Cutting a C₁₄H₁₄ non-Kekulé diradical with one hexagon into fragments: lower bounds in the Hubbard model

The molecule is C₁₄H₁₄, with the SMILES [CH2]C=C(C([CH2])=CC=C)c1ccccc1. Its 14 carbons, numbered in that order, have one π orbital each, and the 14 bonds are 1–2–3–4–5, 6–7–8, 9–10–11–12–13–14, 3–9, 4–6 and 9–14. The Hamiltonian is H = −t Σ hᵢⱼ + U Σ nᵢ↑nᵢ↓, where hᵢⱼ = Σσ (c†ᵢσ cⱼσ + h.c.) hops along a bond. Here t = 1 and U = 8, so energies are in units of t.

We bound E₀, the lowest energy of this finite lattice model with 14 π electrons, using interacting pieces of at most six atoms.

Bounds are rounded outwards (lower ones down, upper ones up). Gaps and percentages come from the printed numbers.

From above, the best determinant found, with Sᶻ = 1, gives −3.434 and a matrix-product state of bond dimension 200 gives E₀ ≤ −4.534, with a hopping energy of −8.63. For a lower bound, put xᵢ = nᵢ − 1 and qᵢ = xᵢ²/2. Since Σxᵢ = 0, the on-site terms equal 8Σqᵢ. If H is cut into pieces, E₀ is at least the sum of their lowest eigenvalues, each taken over all electron numbers N and spins S (Anderson's bound).

Start with the bonds. Each term is shared equally among those of the 14 pieces that contain it. Like pieces share a row.

piece | how many | N, S | energy ≥
−h₁₂ + 8q₁ + 4q₂ | 2 | 2, 0 | −0.60556
−h₂₃ + 4q₂ + (8/3)q₃ | 4 | 2, 0 | −0.93675
−h₃₄ + (8/3)(q₃ + q₄) | 2 | 2, 0 | −1.07037
−h₄₅ + (8/3)q₄ + 8q₅ | 1 | 2, 0 | −0.66667
−h₆₇ + 4(q₆ + q₇) | 5 | 2, 0 | −0.82843

So E₀ ≥ −2×0.60556 − 4×0.93675 − 2×1.07037 − 0.66667 − 5×0.82843 = −11.90768. The pieces' ground states disagree: ⟨q₄⟩ is 0.050 in {4, 5} but 0.111 in {3, 4} (the symmetry-averaged trial state has 0.049). Moving a little of a term to the piece where it contributes the higher energy raises the sum.

The next table tunes the shares, then adds a free-electron piece that spans the whole graph (its minimum is −Σ|one-electron levels|), and then lets overlapping pieces trade terms Sᵢ·Sⱼ, xᵢxⱼ and longer hops that cancel in the sum. A piece that lies inside a larger one is dropped. A linking piece is a bond that those rings miss, with its neighbours if that makes at most six.

pieces | how many | atoms in each | equal | tuned | free piece | trades | gap/hopping energy | seconds
bonds | 14 | 2 | −11.908 | −11.598 | −10.937 | −10.937 | 74% | 0.5
stars (an atom and its neighbours) | 11 | 3–4 | −6.813 | −5.455 | −5.455 | −5.325 | 9.2% | 1.1
connected triples | 17 | 3 | −7.383 | −6.184 | −6.184 | −6.091 | 18% | 1.9
hexagons with linking pieces | 6 | 4–6 | −6.038 | −4.895 | −4.895 | −4.784 | 2.9% | 17
connected sets of four | 24 | 4 | −7.360 | −5.206 | −5.206 | −5.048 | 6.0% | 7.7
bonds with all their neighbours | 11 | 4–6 | −6.618 | −5.035 | −5.035 | −4.899 | 4.2% | 15

For the hexagons with linking pieces, the three steps remove 76%, 0% and 7% of the equal shares' gap.

Here is a whole certificate on the hexagons with linking pieces, with the shares from the column “tuned” rounded. A piece's slack is its mean in the trial state less its bound.

piece | copies | N, S | energy ≥ | slack
−h₁₂ − 0.72h₂₃ − 0.12h₃₄ − 0.13h₃₉ + 8q₁ + 7.85q₂ + 2.15q₃ − 0.02q₄ + 0.15q₉ | 1 | 5, 1/2 | −0.731 | 0.045
−0.09h₂₃ − 0.37h₃₄ − 0.1h₃₉ − 0.44h₄₅ − 0.26h₄₆ + 0.04q₂ + 1.87q₃ + 3.66q₄ + 3.54q₅ + 0.24q₆ − 0.02q₉ | 1 | 6, 0 | −0.416 | 0.044
−0.19h₂₃ − 0.2h₃₄ − 0.77h₃₉ − 0.54(h₉,₁₀ + h₉,₁₄) + 0.11q₂ + 4.04q₃ − 0.04q₄ + 8.3q₉ + 0.72(q₁₀ + q₁₄) | 1 | 6, 0 | −0.730 | 0.150
−0.31h₃₄ − 0.56h₄₅ − 0.52h₄₆ − 0.16h₆₇ − 0.06q₃ + 4.5q₄ + 4.46q₅ + 3.42q₆ + 0.14q₇ | 1 | 5, 1/2 | −0.515 | 0.042
−0.22h₄₆ − 0.84h₆₇ − h₇₈ − 0.1q₄ + 4.34q₆ + 7.86q₇ + 8q₈ | 1 | 4, 0 | −0.756 | 0.033
−0.46(h₉,₁₀ + h₉,₁₄) − (h₁₀,₁₁ + h₁₁,₁₂ + h₁₂,₁₃ + h₁₃,₁₄) − 0.43q₉ + 7.28(q₁₀ + q₁₄) + 8(q₁₁ + q₁₂ + q₁₃) | 1 | 6, 0 | −1.749 | 0.049

So E₀ ≥ −0.731 − 0.416 − 0.730 − 0.515 − 0.756 − 1.749 = −4.897. The slacks add up to 0.363, which is this certificate's gap, and 41% of that lies in the piece on {2, 3, 4, 9, 10, 14}. The best entry in the table of all the cuts gives −4.784 ≤ E₀ ≤ −4.534.